Bosons at fillings 1, 3/2 and 10 of the n = 1 Landau level, with softened Coulomb repulsion

Spinless bosons on the infinite plane are confined to the n = 1 Landau level, with ν particles per flux quantum. Lengths are in magnetic lengths. The Coulomb law is softened over a length 1.5. The pair potential is v(r) = 1/√(r² + 2.25), with transform v̂(k) = 2π exp(−1.5k)/k. The level's form factor is F = 1 − (1/2)x, with x = k². We bound ε, the least interaction energy per particle less the uniform mean field, in this projected model.

Bounds are rounded outwards: lower ones down, and upper ones (the trial states' energies) up. Gaps and percentages come from the printed numbers.

The guiding centres Rⱼ have a structure factor s = ⟨|Σⱼ exp(ik·Rⱼ)|²⟩/N ≥ 0, averaged over angles and without the mean density's peak. Write x = k² and [f] = ∫s f exp(−x/2) dx. A particle has on average aₘ = 2ν − 2(−1)ᵐ + [Lₘ] ≥ 0 partners of relative angular momentum m, with Laguerre's Lₘ(x). The statistics make aₘ = 0 for odd m. With U = (1 − (1/2)x)² v̂/(4π), ε = ε₀ + [U]/2, where ε₀ = −½∫U exp(−x/2) dx = −0.2007, rounded down. Since s ≥ 0, any W ≤ U has [W] ≤ [U]. A certificate is a W whose moment the constraints bound from below. Interval arithmetic proves each inequality for all x > 0.

ν = 1. No short certificate was found that gains much.

ν = 3/2. No short certificate was found that gains much.

ν = 10. No short certificate was found that gains much.

From above, a condensate with one vortex in each cell of area 2π has ε = νΣU(G²) exp(−G²/2), over nonzero reciprocal vectors. The triangular lattice's first shells, of six each, have G² = 4π/√3 times 1, 3 and 4, where U = 0.02255, 0.009564 and 0.005243. The table sums all shells, unrounded, and its rectangular lattice is the best of 93 shapes tried.

State | ν = 1 | ν = 3/2 | ν = 10
triangular vortex lattice | 0.004 | 0.006 | 0.036
square vortex lattice | 0.004 | 0.006 | 0.039
rectangular vortex lattice, sides 1 : √9 | 0.001 | 0.002 | 0.008

Optimized lower bounds follow, first from the pair constraints up to a given m, and last with one group of them left out.

Constraints | ν = 1 | ν = 3/2 | ν = 10 | Time
s ≥ 0 alone | −0.201 | −0.201 | −0.201 | –
m ≤ 1 | −0.201 | −0.201 | −0.201 | 0.04 s
m ≤ 3 | −0.200 | −0.200 | −0.201 | 0.05 s
m ≤ 5 | −0.200 | −0.200 | −0.201 | 0.05 s
m ≤ 7 | −0.200 | −0.200 | −0.201 | 0.05 s
m ≤ 11 | −0.199 | −0.200 | −0.201 | 0.08 s
m ≤ 15 | −0.199 | −0.200 | −0.201 | 0.1 s
m ≤ 19 | −0.199 | −0.200 | −0.201 | 0.1 s
m ≤ 19 without the statistics' zeros | −0.201 | −0.201 | −0.201 | –
m ≤ 19 without aₘ ≥ 0 | −0.201 | −0.201 | −0.201 | –

With gaps relative to |ε₀|:
At ν = 1, −0.199 ≤ ε ≤ 0.001 (99.7%).
At ν = 3/2, −0.200 ≤ ε ≤ 0.002 (101%).
At ν = 10, −0.201 ≤ ε ≤ 0.008 (104%).